A moment bootstrap for the Kondo–Heisenberg model on the chain at n = 1

Spin-½ electrons move on an infinite one-dimensional lattice. Each site i also has a localized spin ½, labelled i′. The bonds are j–(j+1). Each site has two bonds.

  H = Σ_bonds [−t T_ij + J′ S_i′·S_j′] + Σ_sites J_K S_i·S_i′,

with T_ij = Σ_σ (c†_iσ c_jσ + h.c.), q_i = n_i − 1 and S_i the spin at i. Here t = 1, J′ = 2 and J_K = −2. There is n = 1 electron per site, and e is the ground-state energy per site. Which families of operators raise the lower bound on e most?

Bounds on e are rounded outwards (lower ones down, upper ones up). Gaps and percentages come from the rounded bounds.

For any operators O_a, the matrix ⟨O_a† O_b⟩ is positive semidefinite. The expectation values (moments) of a ground state averaged over the symmetries of H, particle–hole included, obey this. So the least energy of all symmetric moments that do, and that have the given density, is a lower bound, which a sum of squares certifies. The equation of motion
  [c_1↑, H] = −[c_0↑ + c_2↑] − (S_1′·σ c_1)↑
suggests which O to try, with σ the Pauli matrices.

Positive density matrices on single bonds, kept throughout, give e ≥ −3.5753. At that optimum the amplitudes g = ⟨c†_i↑ c_j↑⟩ around the unprimed orbital of a site have Σg² = 2 × 0.4922² ≈ 0.485, above Pauli's limit ⟨n↑⟩(1 − ⟨n↑⟩) = 0.500 × 0.500 ≈ 0.250. Operators are taken from windows: those of radius 0 to 8, counted in bonds, around the sites 0 1 2 hold 3, 5, 7, 9, …, 17 and 19 sites. Taking as O every c_i and c†_i in the largest window gives −2.9816. That optimum has Σg² = 2 × 0.3196² ≈ 0.204. The orbital is empty, spin up, spin down or doubly occupied with probabilities 0.062, 0.438, 0.438 and 0.062, for which Cauchy–Schwarz allows 0.438(√0.062 + √0.062)² ≈ 0.109, so no state has these moments. Adding b_iσ = (2n_i,−σ − 1)c_iσ and S_i′ c_i gives −2.8785. With windows of radius 0, 1, 2, 3, 5 and 8 this bound is −3.0003, −2.9240, −2.9000, −2.8898, −2.8819 and −2.8785.

Upper bounds come from trial states. Uncorrelated sites, filled at random so as to minimize just the on-site terms, have energy −0.5. A Fermi sea among frozen local spins (hardly any net spin) gives e ≤ −1.9028. Matrix-product states of bond dimension 16, 40 and 100 give e ≤ −2.2419, −2.2646 and −2.2706. A gap is the distance from a lower bound to −2.2706, relative to the energy −0.5 + 2.2706 = 1.7706 gained over the uncorrelated sites.

Each round now tries every remaining family and keeps the best. One-site operators fill the window of radius 7, and the others that of radius 6, which has 14 bonds. Here a pair i, j is a bond; a triple i, j, k is any three connected sites; l is two bonds from i. Adjoints and all spin components are included, and an index may be primed. The 3-site ρ is the density matrix of the sites 0 1 2. A ground state also has ⟨[H, O]⟩ = 0, which is tried for number-conserving O of low degree whose equation needs no new moments. Trials above a size limit were skipped. Each entry is the rise of the rounded lower bound, in percent of the distance 0.6079 from −2.8785 to the upper bound, and 0 stands for anything under 0.05.
family | new moments at first | round 1 | round 2 | round 3 | round 4
{n_i, n_i², S_i S_i′, S_i, c†_i c_j} | 228 | 3.8 | 0.1 | 0 | 0
{c_i c_i, c_i c_j} | 41 | 0 | 0.1 | 0 | 0
q_i c_j | 65 | 0.3 | 0.2 | 0.2 | 0.1
S_i c_j | 249 | 14.5 | 2.8 | kept | kept
c†_i c_j c_j | 65 | 0.1 | 0.2 | 0.2 | 0.2
S_i b_j | 249 | 2.2 | 0.6 | 0.2 | not tried
c†_i c_j c_k | 308 | 0.6 | 0.2 | 0.4 | not tried
q_i q_j c_k | 123 | 0 | 0.1 | 0 | 0
S_i c_l | 244 | 0.5 | 2.1 | 1.0 | kept
3-site ρ | 387 | 77.5 | kept | kept | kept
⟨[H, O]⟩ = 0 | 0 | no equations | 0.2 | 0.1 | 0.1
Once 3-site ρ is in, the gain from S_i c_l grows from 0.5% to 2.1%. Most of what S_i c_j offered in round 1 is also supplied by 3-site ρ. Most of what {n_i, n_i², S_i S_i′, S_i, c†_i c_j} offered in round 1 is also supplied by 3-site ρ.

In the ladder each row adds to those above it. The last columns are some uncertified means at one optimum. Sums and limits use their unrounded values.
added | moments | largest matrix | seconds for this solve alone | lower bound | gap | S_i·S_i′ | T_ij | S_i′·S_j′ | Σg² | its Cauchy–Schwarz limit
bonds only | 25 | 10 | <0.1 | −3.5753 | 74% | 0.068 | 1.969 | −0.735 | 0.485 | 0.249
c_i | 33 | 19 | <0.1 | −2.9816 | 40% | 0.159 | 1.278 | −0.693 | 0.204 | 0.109
{b_i, S_i′ c_i} | 83 | 57 | <0.1 | −2.8785 | 34% | 0.088 | 1.252 | −0.725 | 0.196 | 0.246
3-site ρ | 470 | 57 | 2 | −2.4073 | 7.7% | 0.106 | 1.236 | −0.480 | 0.191 | 0.244
S_i c_j | 702 | 113 | 2 | −2.3904 | 6.8% | 0.098 | 1.234 | −0.481 | 0.190 | 0.244
S_i c_l | 1113 | 165 | 7 | −2.3842 | 6.4% | 0.095 | 1.234 | −0.480 | 0.190 | 0.245
c†_i c_j c_j | 1266 | 193 | 5 | −2.3832 | 6.4% | 0.094 | 1.234 | −0.480 | 0.190 | 0.246
A spin with two neighbours has Σ_j S_i·S_j ≥ −1. In the row '{b_i, S_i′ c_i}', the unprimed orbital of a site holds a spin with probability 0.562, which allows −0.562, yet the sum is −0.793. The later rows respect this to 0.01 on that orbital.

From the bound −2.3832 after round 4, leaving out 3-site ρ costs 0.3953; c_i costs 0.0688; S_i c_j costs 0.0115; S_i c_l costs 0.0059; {b_i, S_i′ c_i} costs 0.0043; c†_i c_j c_j costs 0.0010.

The gap 0.1126 of the best bound splits among the terms of H by the difference of their uncertified means:
term | coefficient per site | mean in the bound | in the best trial state | part of the gap
S_i·S_i′ | −2 | 0.094 | 0.100 | −0.012
T_ij | −1 | 1.234 | 1.213 | 0.021
S_i′·S_j′ | 2 | −0.480 | −0.428 | 0.104

Result: −2.3832 ≤ e ≤ −2.2706, a gap of 6.4%. The best mean-field energy found, −1.9028, is too high by 0.3678 to 0.4804.